Temple's inequality by Wick ordering in three dimensions

(a) A particle in three dimensions has H = −∇² + V with V = x⁴/10 + x²z²/2 + y⁴/4 − y²z²/4 + 2z⁴ + x² + y² (ħ²/2m = 1). E₀ is its lowest energy. Enclose E₀ from the mean and variance of H in a Gaussian.
(b) As in (a), with V = x⁴/4 + x²z²/2 + y⁴/4 − y²z²/4 + 2z⁴ + x² + y².
(c) As in (a), with V = x⁴ + x²z²/2 + y⁴/4 − y²z²/4 + 2z⁴ + x² + y².

Bounds are rounded outwards (lower ones down, upper ones up), and energy variances are rounded up. Gaps and percentages come from the rounded numbers as printed.

(a) The ground state is unchanged by every reversal of coordinates that keeps V; let E₁ be the next such level. With V₀ = 16x²/9 + 16y²/9 + 25z²/9,
  V − V₀ = (1/10)(x² + 5z²/2 − 35/9)² + (1/4)(y² − z²/2 − 14/9)² + (21/16)(z² − 88/189)² − 8171/3402
V₀'s first such excited state is the one that grows as x² times its Gaussian, at 4/3 + 4/3 + 5/3 + 8/3 + 8/3 = 29/3, so E₁ ≥ 29/3 − 8171/3402 > 36/5 = ρ. If E₁ ≥ ρ, then (H − E₀)(H − ρ) ≥ 0, so a state of mean energy η < ρ and variance σ² gives Temple's bounds η − σ²/(ρ − η) ≤ E₀ ≤ η.

If a Gaussian φ² gives x the variance α, the Wick powers :x²: = x² − α, :x³: = x³ − 3αx and :x⁴: = x⁴ − 6αx² + 3α² are orthogonal, with ⟨(:xⁿ:)²⟩ = n!αⁿ. Mixed powers are their products. In them, the constant term of Hφ/φ is η and the rest gives σ².

Take φ = e^(−x²/2 − y²/2 − z²), with variances (1/2, 1/2, 1/4). Then
  Hφ/φ = x⁴/10 + x²z²/2 + y⁴/4 − y²z²/4 + 2z⁴ − 4z² + 4
    = (1/10):x⁴: + (1/2):x²z²: + (1/4):y⁴: − (1/4):y²z²: + 2:z⁴: + (17/40):x²: + (11/16):y²: − (7/8):z²: + 587/160
  σ² = (1/10)²(3/2) + (1/2)²(1/16) + (1/4)²(3/2) + (1/4)²(1/16) + 2²(3/32) + (17/40)²(1/2) + (11/16)²(1/2) + (7/8)²(1/8) ≤ 0.926
with 40% of that from :z⁴:. So η = 587/160 and E₀ ≥ 587/160 − 0.926/(36/5 − 587/160) > 3.406.

Take φ = e^(−5x²/8 − 5y²/8 − z²), with variances (2/5, 2/5, 1/4). Then
  Hφ/φ = x⁴/10 + x²z²/2 + y⁴/4 − y²z²/4 + 2z⁴ − 9x²/16 − 9y²/16 − 4z² + 9/2
    = (1/10):x⁴: + (1/2):x²z²: + (1/4):y⁴: − (1/4):y²z²: + 2:z⁴: − (79/400):x²: − (1/40):y²: − (9/10):z²: + 1809/500
  σ² = (1/10)²(384/625) + (1/2)²(1/25) + (1/4)²(384/625) + (1/4)²(1/25) + 2²(3/32) + (79/400)²(8/25) + (1/40)²(8/25) + (9/10)²(1/8) ≤ 0.546
with 69% of that from :z⁴:. So η = 1809/500 and E₀ ≥ 1809/500 − 0.546/(36/5 − 1809/500) > 3.465.

So 3.465 ≤ E₀ ≤ 3.618, a gap of 4.3% of the zero-point energy. Numerically (uncertified) E₀ ≈ 3.5753. On the same scale the lower bounds 3.406 and 3.465 miss it by 4.7% and 3.1%, and the upper bounds 3.669 and 3.618 by 2.6% and 1.2%.

(b) With V₀ = 16x²/9 + 16y²/9 + 16z²/9,
  V − V₀ = (1/4)(x² + z² − 14/9)² + (1/4)(y² − z²/2 − 14/9)² + (27/16)(z² − 100/243)² − 3271/2187
V₀'s first such excited state is the one that grows as x² times its Gaussian, at 4/3 + 4/3 + 4/3 + 8/3 + 8/3 = 28/3, so E₁ ≥ 28/3 − 3271/2187 > 39/5 = ρ.

Take φ = e^(−x²/2 − y²/2 − z²), with variances (1/2, 1/2, 1/4). Then
  Hφ/φ = x⁴/4 + x²z²/2 + y⁴/4 − y²z²/4 + 2z⁴ − 4z² + 4
    = (1/4):x⁴: + (1/2):x²z²: + (1/4):y⁴: − (1/4):y²z²: + 2:z⁴: + (7/8):x²: + (11/16):y²: − (7/8):z²: + 121/32
  σ² = (1/4)²(3/2) + (1/2)²(1/16) + (1/4)²(3/2) + (1/4)²(1/16) + 2²(3/32) + (7/8)²(1/2) + (11/16)²(1/2) + (7/8)²(1/8) ≤ 1.3
with 29% of that from :x²:. So η = 121/32 and E₀ ≥ 121/32 − 1.3/(39/5 − 121/32) = 71147/20576 > 3.457.

Take φ = e^(−2x²/3 − 2y²/3 − z²), with variances (3/8, 3/8, 1/4). Then
  Hφ/φ = x⁴/4 + x²z²/2 + y⁴/4 − y²z²/4 + 2z⁴ − 7x²/9 − 7y²/9 − 4z² + 14/3
    = (1/4):x⁴: + (1/2):x²z²: + (1/4):y⁴: − (1/4):y²z²: + 2:z⁴: − (13/144):x²: − (5/18):y²: − (29/32):z²: + 709/192
  σ² = (1/4)²(243/512) + (1/2)²(9/256) + (1/4)²(243/512) + (1/4)²(9/256) + 2²(3/32) + (13/144)²(9/32) + (5/18)²(9/32) + (29/32)²(1/8) ≤ 0.572
with 66% of that from :z⁴:. So η = 709/192 and E₀ ≥ 709/192 − 0.572/(39/5 − 709/192) > 3.553.

So 3.553 ≤ E₀ ≤ 3.693, a gap of 3.8% of the zero-point energy. Numerically (uncertified) E₀ ≈ 3.6461. On the same scale the lower bounds 3.457 and 3.553 miss it by 5.2% and 2.6%, and the upper bounds 3.782 and 3.693 by 3.7% and 1.3%.

(c) With V₀ = 9x²/4 + 9y²/4 + 9z²/4,
  V − V₀ = (x² + z²/4 − 5/8)² + (1/4)(y² − z²/2 − 5/2)² + (15/8)(z² − 41/60)² − 5431/1920
V₀'s first such excited state is the one that grows as x² times its Gaussian, at 3/2 + 3/2 + 3/2 + 3 + 3 = 21/2, so E₁ ≥ 21/2 − 5431/1920 > 38/5 = ρ.

Take φ = e^(−x² − y²/2 − z²), with variances (1/4, 1/2, 1/4). Then
  Hφ/φ = x⁴ + x²z²/2 + y⁴/4 − y²z²/4 + 2z⁴ − 3x² − 4z² + 5
    = :x⁴: + (1/2):x²z²: + (1/4):y⁴: − (1/4):y²z²: + 2:z⁴: − (11/8):x²: + (11/16):y²: − :z²: + 4
  σ² = (3/32) + (1/2)²(1/64) + (1/4)²(3/2) + (1/4)²(1/16) + 2²(3/32) + (11/8)²(1/8) + (11/16)²(1/2) + (1/8) ≤ 1.17
with 32% of that from :z⁴:. So η = 4 and E₀ ≥ 4 − 1.17/(38/5 − 4) = 147/40 = 3.675.

Take φ = e^(−9x²/10 − 3y²/5 − z²), with variances (5/18, 5/12, 1/4). Then
  Hφ/φ = x⁴ + x²z²/2 + y⁴/4 − y²z²/4 + 2z⁴ − 56x²/25 − 11y²/25 − 4z² + 5
    = :x⁴: + (1/2):x²z²: + (1/4):y⁴: − (1/4):y²z²: + 2:z⁴: − (269/600):x²: + (49/400):y²: − (139/144):z²: + 851/216
  σ² = (625/4374) + (1/2)²(25/1296) + (1/4)²(625/864) + (1/4)²(25/576) + 2²(3/32) + (269/600)²(25/162) + (49/400)²(25/72) + (139/144)²(1/8) ≤ 0.724
with 52% of that from :z⁴:. So η = 851/216 and E₀ ≥ 851/216 − 0.724/(38/5 − 851/216) > 3.742.

So 3.742 ≤ E₀ ≤ 3.940, a gap of 5.1% of the zero-point energy. Numerically (uncertified) E₀ ≈ 3.8841. On the same scale the lower bounds 3.675 and 3.742 miss it by 5.4% and 3.7%, and the upper bounds 4.000 and 3.940 by 3.0% and 1.4%.